A two-dimensional donor in a quarter disc with a Neumann wall: local-energy bounds

In effective atomic units, H = −½∇² − 1/r acts in the 2D continuum region r < 10, 0 < φ < π/2, with ∂ψ/∂r = 0 at r = 10 and ψ = 0 on the flat part of the boundary. Bound E, the lowest level with the angular factor sin 2φ, from both sides. Levels are counted within that sector.

Bounds are rounded outwards (lower ones down, upper ones up). Gaps come from the printed numbers.

The angular factor is an eigenfunction of the angular Laplacian with eigenvalue −4. Put r = 10x and write the radial function as r² f(x). On 0 < x < 1,
  Hf = [−x f″ − 5f′ − 20f]/(200x).
The boundary condition is f′(1) = −2f(1). If f > 0 inside, E lies between the extremes of the local energy e = Hf/f (Barta). For e to stay finite, f needs f′(0) = −4f(0) (the cusp).

For f = a₀ + a₁x + a₂x² that means 4a₀ + a₁ = 0 and 2a₀ + 3a₁ + 4a₂ = 0, so f = 2 − 8x + 5x². It has a zero between 0 and 1/2, since f(1/2) = −3/4, and gives no bound.

Degree 6 allows:
  f = 27 − 108x + 216x² − 264x³ + 200x⁴ − 86x⁵ + 16x⁶,
  f′ = −108 + 432x − 792x² + 800x³ − 430x⁴ + 96x⁵,
  f″ = 432 − 1584x + 2400x² − 1720x³ + 480x⁴,
  200x·Hf = −432x + 1224x² − 1120x³ − 130x⁴ + 760x⁵ − 320x⁶,
  e = (−216 + 612x − 560x² − 65x³ + 380x⁴ − 160x⁵)/(2700 − 10800x + 21600x² − 26400x³ + 20000x⁴ − 8600x⁵ + 1600x⁶).
Expand both polynomials in x^j(1 − x)^(6 − j):
j | numerator | denominator | ratio
0 | −216 | 2700 | −0.0800
1 | −684 | 5400 | −0.1267
2 | −740 | 8100 | −0.0914
3 | −505 | 6000 | −0.0842
4 | −295 | 2900 | −0.1017
5 | −71 | 800 | −0.0888
6 | −9 | 100 | −0.0900
The denominators are positive, so f has no other zero and e is a weighted mean of the ratios. Rows 1 and 0 prove −0.1267 ≤ E ≤ −0.0800. Subdivision sharpens that to −0.0988 ≤ E ≤ −0.0800, with e least near x = 0.36.

Degree 7 does better:
  f = 28 − 112x + 229x² − 304x³ + 277x⁴ − 168x⁵ + 61x⁶ − 10x⁷,
  f′ = −112 + 458x − 912x² + 1108x³ − 840x⁴ + 366x⁵ − 70x⁶,
  f″ = 458 − 1824x + 3324x² − 3360x³ + 1830x⁴ − 420x⁵,
  200x·Hf = −508x + 1804x² − 2784x³ + 2020x⁴ − 300x⁵ − 450x⁶ + 200x⁷,
  e = (−254 + 902x − 1392x² + 1010x³ − 150x⁴ − 225x⁵ + 100x⁶)/(2800 − 11200x + 22900x² − 30400x³ + 27700x⁴ − 16800x⁵ + 6100x⁶ − 1000x⁷).
Expand both polynomials in x^j(1 − x)^(7 − j):
j | numerator | denominator | ratio
0 | −254 | 2800 | −0.0907
1 | −876 | 8400 | −0.1043
2 | −1314 | 14500 | −0.0906
3 | −1310 | 14100 | −0.0929
4 | −880 | 9100 | −0.0967
5 | −339 | 3700 | −0.0916
6 | −86 | 900 | −0.0956
7 | −9 | 100 | −0.0900
Rows 1 and 7 prove −0.1043 ≤ E ≤ −0.0900. Subdivision sharpens that to −0.0958 ≤ E ≤ −0.0900, with e least near x = 0.27.

The next level in the sector is Δ ≈ 0.110 higher. Polynomials fitted to flatten e about a numerical solution's energy, checked exactly, give:
degree | lower | upper | gap/Δ | seconds
4 | −0.16 | −0.03 | 1.2 | 0.007
6 | −0.0964 | −0.0906 | 0.053 | 0.009
8 | −0.09370 | −0.09356 | 0.0013 | 0.01
10 | −0.0936314 | −0.0936295 | 1.7e-5 | 0.02
13 | −0.0936304580 | −0.0936304564 | 1.5e-8 | 0.03

At E ≈ −0.09363 the eigenfunction's series begins 1 − 4x + 8.23x² − 11.4x³ + 11.9x⁴ − 10.1x⁵, and f/28 begins 1 − 4x + 8.18x² − 10.9x³ + 9.89x⁴ − 6x⁵. The printed f of degree 7 has ⟨r⟩ ≈ 7.037, against 7.000 for the eigenfunction (both uncertified). Its bounds are 0.053 Δ apart, while its mean energy is only 9.3e-5 Δ above E (from unrounded values).

Local-energy bounds on the same level as the outer wall moves:
outer wall's r | lower | upper
7 | −0.09841 | −0.09840
9 | −0.09625 | −0.09624
10 | −0.09364 | −0.09363
13 | −0.08623 | −0.08622
Enlarging the cavity from 7 to 9 raises the level, which couldn't happen with ψ = 0 on that wall.